A four-state model of the dipole moment μ_z of cyclobutanone, bounded by hand

Cyclobutanone, C₄H₆O, has the SMILES O=C1CCC1, whose order numbers its heavy atoms. The conformer taken has these (x, y, z) in Å and their images under x → −x: O1 (0, 0, −2.36), C2 (0, 0.05, −1.16), C3 (−1.11, 0.06, −0.09), C4 (0, −0.17, 0.98), H on C3 (−1.88, −0.71, −0.21), H on C3 (−1.60, 1.03, −0.03), H on C4 (0, 0.54, 1.82), H on C4 (0, −1.18, 1.38). Take the Coulomb Hamiltonian Ĥ of 8 electrons (30 more are frozen) in 8 orbitals: 12a′² 5a″² 13a′² 6a″² of Hartree–Fock (RHF) in cc-pVDZ, and the span of their 4 most occupied MP2 natural virtuals. A is the dipole moment μ_z, Σqz over all charges q, about the centre of nuclear charge (in D).

Keep only the RHF determinant Φ and the normalized parts 13a′ 6a″ → 14a′ 8a″ of ĤΦ, 13a′ → 14a′ of AΦ and 13a′² → 14a′² of ĤΦ. In that order, rounding defines a finite model. With rows separated by semicolons, the energy above Φ's, in 0.01 Eh, is
H = [0, 12, 0, 9; 12, 153, 9, 11; 0, 9, 63, 6; 9, 11, 6, 122],
and A = 3.17 + 0.1B, with
B = [0, 0, 32, 0; 0, 41, 32, 0; 32, 32, 41, 32; 0, 0, 32, 81].
Enclose ⟨B⟩ in the lowest eigenvector ψ of H, whose eigenvalue is E₀. Bounds are rounded outwards.

The bounds on s² and 2sΔ, and the second proof's energy U, are rounded up before they are used. Widths and the percentage come from the printed numbers.

Without its first row and column, H has Gershgorin discs that start at 153 − 9 − 11 = 133, 63 − 9 − 6 = 48 and 122 − 11 − 6 = 105. By interlacing, its second eigenvalue is at least β = 48. The discs of B give −55 ≤ B ≤ 137. A trial vector with mean energy U and variance σ² is within an angle of ψ whose sine s obeys s² ≤ σ²/(σ² + (β − U)²). If B has mean b and variance Δ² in it, splitting ψ along and across it gives b − 2sΔ − s²(b + 55) ≤ ⟨B⟩ ≤ b + 2sΔ + s²(137 − b).

Φ itself has U = b = 0, σ² = 12² + 9² = 225 and Δ² = 32² = 1024. So s² ≤ 225/(225 + 48²) ≈ 0.0890, 2sΔ ≤ 19.1, and ⟨B⟩ lies in [−24, 32].

First-order perturbation theory gives (1, −12/153, 0/63, −9/122), and 20 times that rounds to v = (20, −2, 0, −1). Then v·v = 405, Hv = (−33, −77, −24, 36) and Bv = (0, −82, 544, −81), so U = −542/405 ≈ −1.3383, σ² = 8890/405 − U² ≈ 20.160, b = 245/405 ≈ 0.605 and Δ² = 309221/405 − b² ≈ 763.1. So s² ≤ 20.160/(20.160 + 49.338²) ≈ 0.00822, 2sΔ ≤ 5.01, and ⟨B⟩ lies in [−5, 7].

Correcting each entry but the first by its residual over H_ii − U gives (20, −2 + 79.7/154.3, 24/64.3, −1 − 34.7/123.3), and 5 times that rounds to v = (100, −7, 2, −6). Then v·v = 10089, Hv = (−138, 81, 27, 103) and Bv = (64, −223, 2866, −422), so U = −14931/10089 ≈ −1.47993, σ² = 36943/10089 − U² ≈ 1.4715, b = 16225/10089 ≈ 1.608 and Δ² = 8445865/10089 − b² ≈ 834.5. So s² ≤ 1.4715/(1.4715 + 49.48²) ≈ 0.000601, 2sΔ ≤ 1.42, and ⟨B⟩ lies in [0.1, 3.2].

A second proof needs no gap. If H + λB − L is positive, its mean in ψ gives λ⟨B⟩ ≥ L − E₀ ≥ L − U, with U = −1.479 from the last v. Each L is just under the lowest eigenvalue of H + λB, found numerically, at the best of 12 round λ of each sign. For λ = 0.02 and L = −1.466 that matrix is [1.466, 12, 0.64, 9; 12, 155.286, 9.64, 11; 0.64, 9.64, 65.286, 6.64; 9, 11, 6.64, 125.086]. Eliminating from the last row up, exactly but shown rounded, leaves [0.8184, 11.2085, 0.1622; 11.2085, 154.3187, 9.0561; 0.1622, 9.0561, 64.9335], then [0.818, 11.1859; 11.1859, 153.0556], and finally 0.818 − 11.1859²/153.0556 ≈ 0.0005. All pivots are positive, so ⟨B⟩ ≥ (−1.466 + 1.479)/0.02 = 0.65.

For λ = −0.02 and L = −1.526 that matrix is [1.526, 12, −0.64, 9; 12, 153.706, 8.36, 11; −0.64, 8.36, 63.706, 5.36; 9, 11, 5.36, 121.906]. Eliminating from the last row up, exactly but shown rounded, leaves [0.8616, 11.1879, −1.0357; 11.1879, 152.7134, 7.8763; −1.0357, 7.8763, 63.4703], then [0.8447, 11.3164; 11.3164, 151.736], and finally 0.8447 − 11.3164²/151.736 ≈ 0.0007. All pivots are positive, so ⟨B⟩ ≤ (−1.526 + 1.479)/(−0.02) = 2.35.

The second proof's interval is 1.8 times narrower than the first proof's best. Together they put ⟨B⟩ in [0.65, 2.35], and this model's ⟨A⟩ in [3.235, 3.405] D. Diagonalization (uncertified) gives E₀ = −1.490, a second eigenvalue of 61.8 against β = 48, and ⟨B⟩ = 1.494, of whose size the width is 114%. With all ¹A′ states of these orbitals, ⟨A⟩ would be 3.24; the bounds cover neither the truncation nor the rounding.